Moment bounds for two spin-1 ions bridged by a radical ligand

The cluster has five orbitals and five electrons, with model parameters in eV:
- ions A and B: orbitals d₁ and d₂ at ε = −5.3; U = 4, J = 0.6
- ligand L: orbital π at ε = −0.5; U = 3
Each atom has Σ εᵢnᵢ + U Σ nᵢ↑nᵢ↓, plus Kanamori's (U − 5J/2)nᵢnⱼ − 2J Sᵢ·Sⱼ + J(c†ᵢ↑c†ᵢ↓cⱼ↓cⱼ↑ + h.c.) for each pair of its orbitals. The hopping −t Σσ (c†ᵢσ cⱼσ + h.c.) has t = 0.5 for A(d₁)–L(π) and B(d₁)–L(π); t = 0.3 for A(d₁)–B(d₁).

E(S) is this finite model's lowest energy with total spin S, measured from −17.3 eV, the rounded minimum without hopping. Do high-degree operators on single atoms or bilinears between atoms give the better lower bound?

Bounds are rounded outwards (lower ones down, upper ones up, after a tiny safety margin that can shift even round values). Gaps and percentages come from the printed numbers, and those marked ≤ are rounded up.

Writing n(s) for n electrons with spin s, the interacting atoms have these lowest energies at and near their fillings:
- A and B: 1(1/2) at −5.3; 2(0) at −7.2; 2(1) at −8.4; 3(1/2) at −6.9
- L: 0(0) at 0; 1(1/2) at −0.5; 2(0) at 2

Without hopping, a lowest state has 2(1) on A, 1(1/2) on L and 2(1) on B, at −8.4 − 0.5 − 8.4. With it, numerical eigenvectors give E(1/2) ≤ −0.36320, E(3/2) ≤ −0.42661 and E(5/2) ≤ 0.0001. For certified lower bounds we minimize ⟨H⟩ over symmetric moments that make ⟨X†Y⟩ positive semidefinite for X and Y in one list for the whole cluster, in a state annihilated by Σnᵢ − 5, by the total Sᶻ − S and S⁺, and by operators that lead to an impossible sector. The list always has 1, c, c† and the bilinears within each atom.

One route adds the bilinears between atoms, which gives the D, Q and G conditions. The other makes each interacting atom's density matrix positive, and adds the spin-½ parts of its cubic operators c†cc and quintic ones c†c†ccc, with adjoints, in which just one orbital, a hopping one, appears an odd number of times. For example, with A's orbitals numbered in order, the commutator of c₁↑ with that atom's energy is −5.3c₁↑ + 4n₁↓c₁↑ + 2.2n₂↑c₁↑ + 2.8n₂↓c₁↑ − 0.6S⁻₂c₁↓ + 0.6c†₁↓c₂↓c₂↑. Spin dressing adds Sᶻc↑ + S⁻c↓, with an ion's spin and another atom's hopping electron.

constraints | moments for each S | seconds | E(1/2) ≥ | E(3/2) ≥ | gap/|E(3/2)|
atomic density matrices | 52, 52 | 0.2 | −1.415 | −1.228 | 188%
those + cubic | 98, 98 | 0.3 | −0.552 | −0.4446 | 4.2%
those + cubic + quintic | 174, 174 | 0.5 | −0.546 | −0.4424 | 3.7%
DQG | 91, 91 | 0.2 | −0.4218 | −0.42662 | ≤0.01%
DQG + atomic density matrices | 96, 96 | 0.3 | −0.4216 | −0.42662 | ≤0.01%
both routes | 200, 200 | 0.4 | −0.4155 | −0.42662 | ≤0.01%
both + spin dressing | 248, 248 | 0.7 | −0.3895 | −0.42662 | ≤0.01%

For the quartet, which hopping takes down to −0.427 eV, DQG ends within 0.01 meV, while the atomic route leaves 15.79 meV. The trial states put the doublet 63.41 meV above the quartet, and the table proves at least 37.11 meV. These are some uncertified optimal moments for S = 3/2, each rounded on its own, where a hop is Σσ (c†c + h.c.).

mean of | first row | with cubic | DQG | last row | trial state, symmetrized
electrons in A(d₁) | 1.000 | 1.055 | 1.060 | 1.060 | 1.060
electrons in A(d₂) | 1.000 | 1.000 | 1.000 | 1.000 | 1.000
electrons in L(π) | 1.000 | 0.891 | 0.879 | 0.879 | 0.879
spin squared on A | 1.907 | 1.890 | 1.891 | 1.891 | 1.891
hop A(d₁)–L(π) | 1.338 | 0.767 | 0.774 | 0.774 | 0.774
hop A(d₁)–B(d₁) | 0.000 | 0.215 | 0.121 | 0.121 | 0.121
spin product of A and B | 0.456 | 0.661 | 0.911 | 0.911 | 0.911

Scaling every hopping changes the comparison as follows.

S | factor | E(S) ≤ | with cubic | gap | DQG | gap
1/2 | 0.25 | −0.0236 | −0.0376 | 59% | −0.0293 | 24%
1/2 | 0.5 | −0.0938 | −0.1491 | 59% | −0.1142 | 22%
1/2 | 2 | −1.2857 | −1.712 | 33% | −1.3835 | 7.6%
1/2 | 4 | −3.7784 | −4.381 | 16% | −3.8707 | 2.4%
3/2 | 0.25 | −0.027042 | −0.0284 | 5.0% | −0.027044 | ≤0.01%
3/2 | 0.5 | −0.10918 | −0.1151 | 5.4% | −0.10919 | ≤0.01%
3/2 | 2 | −1.45088 | −1.4879 | 2.6% | −1.45089 | ≤0.01%
3/2 | 4 | −4.02014 | −4.0624 | 1.1% | −4.02015 | ≤0.01%